Six quantum particles joined as a network of 8 bonds: bounds from springs

Six distinguishable particles of mass 1, except that number 6 has mass 4, move in the two-dimensional continuum at zero total momentum. They are bonded along 12, 13, 14, 16, 23, 24, 34, 56, and H = Σpᵢ²/2mᵢ + Σ_bonds v(r), with ħ = 1. Bound the ground-state energy E for v = −1/√r and v = r^(3/2).

Bounds are rounded outwards (lower ones down, upper ones up), and the constants in their formulas in the safe direction; error margins can move even an exact value by one in its last digit. Percentages come from the printed numbers.

If the kinetic energy is at least Σap², with each p conjugate to its bond, then E is at least the sum of the lowest levels e(a) of ap² + v. The naive split divides each particle's 1/2m equally among its bonds. Any springs kr²/2 on the bonds give a split that wastes nothing: if their ground state has ⟨r²⟩ = D on a bond, then a = kD²/2 and p = Σₗ⟨rₗ·r⟩pₗ/⟨r²⟩ (optimized Hall–Post). In the tables D, a and e are rounded down in turn, and sums count each bond of a row. For k = 1 the normal modes' z = ω² solve (z − 4)²(4z³ − 26z² + 34z − 9) = 0, and are 0.357, 1.30, 4, 4, 4.84, so Σω = ΣD ≈ 7.94.
bonds | naive a | D | a
12, 13, 14 | 1/8 + 1/6 = 7/24 | 0.9677965 | 0.4683150
16 | 1/8 + 1/16 = 3/16 | 0.9254622 | 0.4282401
23, 24, 34 | 1/6 + 1/6 = 1/3 | 0.9999999 | 0.4999999
56 | 1/2 + 1/16 = 9/16 | 1.1100309 | 0.6160842

For v = −1/√r, scaling gives e(a) ≥ −0.645655/a^(1/3). The best springs obey k ∝ 1/D^(5/4), solved by iteration (0.05 s) and rounded.
bond | naive e | e at k = 1 | tuned k | D | a | e
12 (×3) | −0.9736 | −0.83143 | 0.88 | 1.03645 | 0.47266 | −0.82887
16 | −1.1281 | −0.85659 | 1 | 0.93641 | 0.43843 | −0.84990
23 (×3) | −0.9312 | −0.81348 | 0.83 | 1.08946 | 0.49257 | −0.81755
56 | −0.7822 | −0.75879 | 0.57 | 1.46621 | 0.61268 | −0.76020
Summing over bonds gives E ≥ −7.6247 (naive), −6.55011 (k = 1) and −6.54936 (tuned k). Parabolas α + 0.196 kr²/2 that touch v lie above it, so envelope theory gives Σα + Σω ≤ −7.9895 + 7.2212 × √0.196, and E ≤ −4.7925. A Gaussian with variances sD has ⟨H⟩ ≤ 1.8053/s − 8.0735/s^(1/4), so E ≤ −6.2845 at s = 0.862. Write it as exp(−ρ²/4s). Any function of this hyperradius ρ sees at most −0.72212∇² − 13.892/√ρ in 10 dimensions, the operator that reproduces those terms, so E ≤ −6.3453. A sum of 50 Gaussians reaches −6.4481 (12 s).
Thus −6.54936 ≤ E ≤ −6.4481. Relative to the best upper bound, the three splits fall short by 18%, 1.6% and 1.6%, and the envelope misses by 26%. Tuning the springs closes under 1% of the gap left at k = 1.

For v = r^(3/2), scaling gives e(a) ≥ 1.88446 a^(3/7). The best springs obey k ∝ 1/D^(1/4), solved by iteration (0.04 s) and rounded.
bond | naive e | e at k = 1 | tuned k | D | a | e
12 (×3) | 1.111 | 1.361410 | 0.99 | 0.9737297 | 0.4693340 | 1.362678
16 | 0.919 | 1.310203 | 1 | 0.9263638 | 0.4290749 | 1.311297
23 (×3) | 1.176 | 1.400148 | 0.98 | 1.0088665 | 0.4987276 | 1.398620
56 | 1.472 | 1.531202 | 0.95 | 1.1386074 | 0.6158027 | 1.530902
Summing over bonds gives E ≥ 9.252 (naive), 11.126079 (k = 1) and 11.126093 (tuned k). Parabolas α + 1.62 kr²/2 that touch v lie above it, so envelope theory gives Σα + Σω ≤ 1.677 + 7.867 × √1.62, and E ≤ 11.691. A Gaussian with variances sD has ⟨H⟩ ≤ 1.96653/s + 12.3764 s^(3/4), so E ≤ 11.1377 at s = 0.412. Functions of its hyperradius see at most −0.786612∇² + 2.24178 ρ^(3/2) in 10 dimensions, so E ≤ 11.1342. A sum of 50 Gaussians reaches 11.1300 (2.9 s).
Thus 11.126093 ≤ E ≤ 11.1300. Relative to the best upper bound, the three splits fall short by 17%, 0.035% and 0.035%, and the envelope misses by 5.0%. Tuning the springs closes under 1% of the gap left at k = 1.